Bosons with pair hopping on the zigzag chain at filling 1

Each site of the infinite zigzag chain (short bonds join i to i + 1, and long bonds i to i + 2) holds any number of bosons, n = b†b. A site has 2 short bonds and 2 long bonds.
H = −Σ_short K_ij − ½ Σ_long K_ij + Σ u_i, with K_ij = b_i†b_j + b_i†²b_j² + h.c. and u = 10n(n − 1).
Bound e, the lowest energy per site at mean density ⟨n⟩ = 1.

Bounds and percentage ranges are rounded outwards (lower ends down, upper ends up). Gaps and other percentages come from the printed numbers.

Anderson's bound writes H as a sum of overlapping cluster Hamiltonians h, each at least its lowest level. A chemical potential handles the density: replacing u by v = u − n shifts e by −1. Each h conserves N = Σ n, so small N can be diagonalized (levels at or near the minimum are rounded down, to certified floors). For the tail of large N, h is bounded by a sum of one-site floors, since K_ij ≤ κ_i + κ_j with κ = n².
A short bond has h = −K₁₂ + (1/3)(v₁ + v₂). On |1, 1⟩, |2, 0⟩ (symmetrized) it is [−2/3, −2; −2, 4]. For N = 0…2 the lowest levels are 0, −1.333, −1.4066. For whole n the floor is (7/3)n² − (11/3)n ≥ 3n − 13/3 on each end, so h ≥ 3N − 26/3, which is at least 0.3333 from N = 3 on.
A long bond has 1/2 times the h of a short bond.
So e ≥ 1 − 1.4066 − 0.7033 ≥ −1.110.

For the star of bonds around a site, let h be 0.72u − 5.76n at the centre, plus the mean of 0.22u − 1.12n − K over its 2 short neighbours, plus the mean of 0.06u + 0.01n − 0.5K over its 2 long neighbours. For N = 0…8 the lowest levels are 0, −5.875, −6.649, −7.222, −7.308, −7.3107, −6.943, −6.443, −5.755, and none is below −4.910 from there to N = 21. For whole n the floor is 5.7n² − 12.96n ≥ 0.6n − 7.86 on the centre, 0.6n² − 1.66n ≥ 0.6n − 2.12 on each of 2 tips and 0.05n² − 0.295n ≥ 0.6n − 4.005 on each of 2 tips, so h ≥ 0.6N − 20.11, which is at least −6.91 from N = 22 on. The stars add up to H with u replaced by u − 6.87n, so e ≥ 6.87 − 7.3107 ≥ −0.441.

Trial states bound e from above. The best Gutzwiller product of one-site states that was found has n = 1. On-site energy 0 and hopping 0 give e ≤ 0.000. Products of clusters of 2 sites, holding 1/2 of the short bonds, give −0.109. A pair gas starts from n = 1 everywhere, with energy 0. Exciting a bond to (|2, 0⟩ + |0, 2⟩)/√2 costs Δ = 20, with matrix element τ = 2 and 1 on short and long bonds. Let ψ be the square root of a distribution that excites disjoint bonds with weight y² each, y = 0.096 and 0.048. As ψ ≥ 0 and no off-diagonal element of H is positive, other hops can be dropped, and a bond that is excited with probability w adds at most w(Δ − 2τ/y). The monomer–dimer recursion gives w ≥ 0.008890 and 0.002207. With 1 and 1 bonds per site that adds at most −0.240, so e ≤ −0.240. Matrix-product states of bond dimension 2, 4, 8 and 12 give −0.170, −0.348, −0.363 and −0.363.

In the table, a cluster's bonds first have equal weights within a class, each with its share of its ends. Then each u, n and bond gets its own weight. The chemical potential is optimized for every entry. Sectors up to the listed N (lower for a row's smaller clusters) are certified one by one, on symmetric states, which hold the lowest level by Perron–Frobenius. A double star is a bond and every bond that touches it. A star's rim is the bonds among its tips. 'With all neighbours' adds every adjacent site, and all bonds among them. An asterisk means that the tail's floor is reached, so a higher N could do better. Gaps from the reweighted bounds to −0.363 are relative to T = 0.919, the size of the hopping energy in the matrix-product state.
clusters | sites | N ≤ | states in the largest sector | e ≥ (equal) | e ≥ (reweighted) | gap | seconds
bonds | 2, 2 | 24 | 13 | −1.110 | −1.110 | 81% | 0.1
triangles | 3 | 6 | 16 | −0.711 | −0.711 | 38% | 0.04
two triangles on one bond | 4 | 8 | 85 | −0.555 | −0.527 | 18% | 0.09
stars | 5 | 19 | 2640 | −0.511 | −0.441 | 8.5% | 2
stars with their rims | 5 | 14 | 1548 | −0.488 | −0.437 | 8.1% | 1
6 consecutive sites | 6 | 23 | 49140 | −0.457 | −0.404* | 4.5% | 40
double stars | 6, 7 | 19 | 88660 | −0.460 | −0.391* | 3.0% | 82
triangles with all neighbours | 7 | 19 | 88660 | −0.440 | −0.388* | 2.7% | 75
bonds with all neighbours | 6, 7 | 19 | 88660 | −0.447 | −0.388* | 2.7% | 78
8 consecutive sites | 8 | 17 | 173052 | −0.428 | −0.382* | 2.1% | 150

For the 8 consecutive sites, leaving the weights of n, of u or of the bonds unoptimized gives −0.407, −0.422 or −0.421. With all weights free, also making equivalent sites agree on every P(n) up to n = 4 gives −0.376. Thus −0.376 ≤ e ≤ −0.363, and the Gutzwiller bound is too high by 39% to 41% of T.

With the hopping scaled by s, using reweighted stars with their rims:
s | e ≥ | Gutzwiller e ≤ | its largest |⟨b⟩|
1/4 | −0.018 | 0.000 | 0
1/2 | −0.079 | 0.000 | 0
3/4 | −0.204 | 0.000 | 0
5/4 | −0.842 | −0.100 | 0.66
As e is concave in s, the true hopping energy at s = 1 is at least (−0.842 + 0.363)/0.25 = −1.916 and at most (−0.363 + 0.204)/0.25 = −0.636.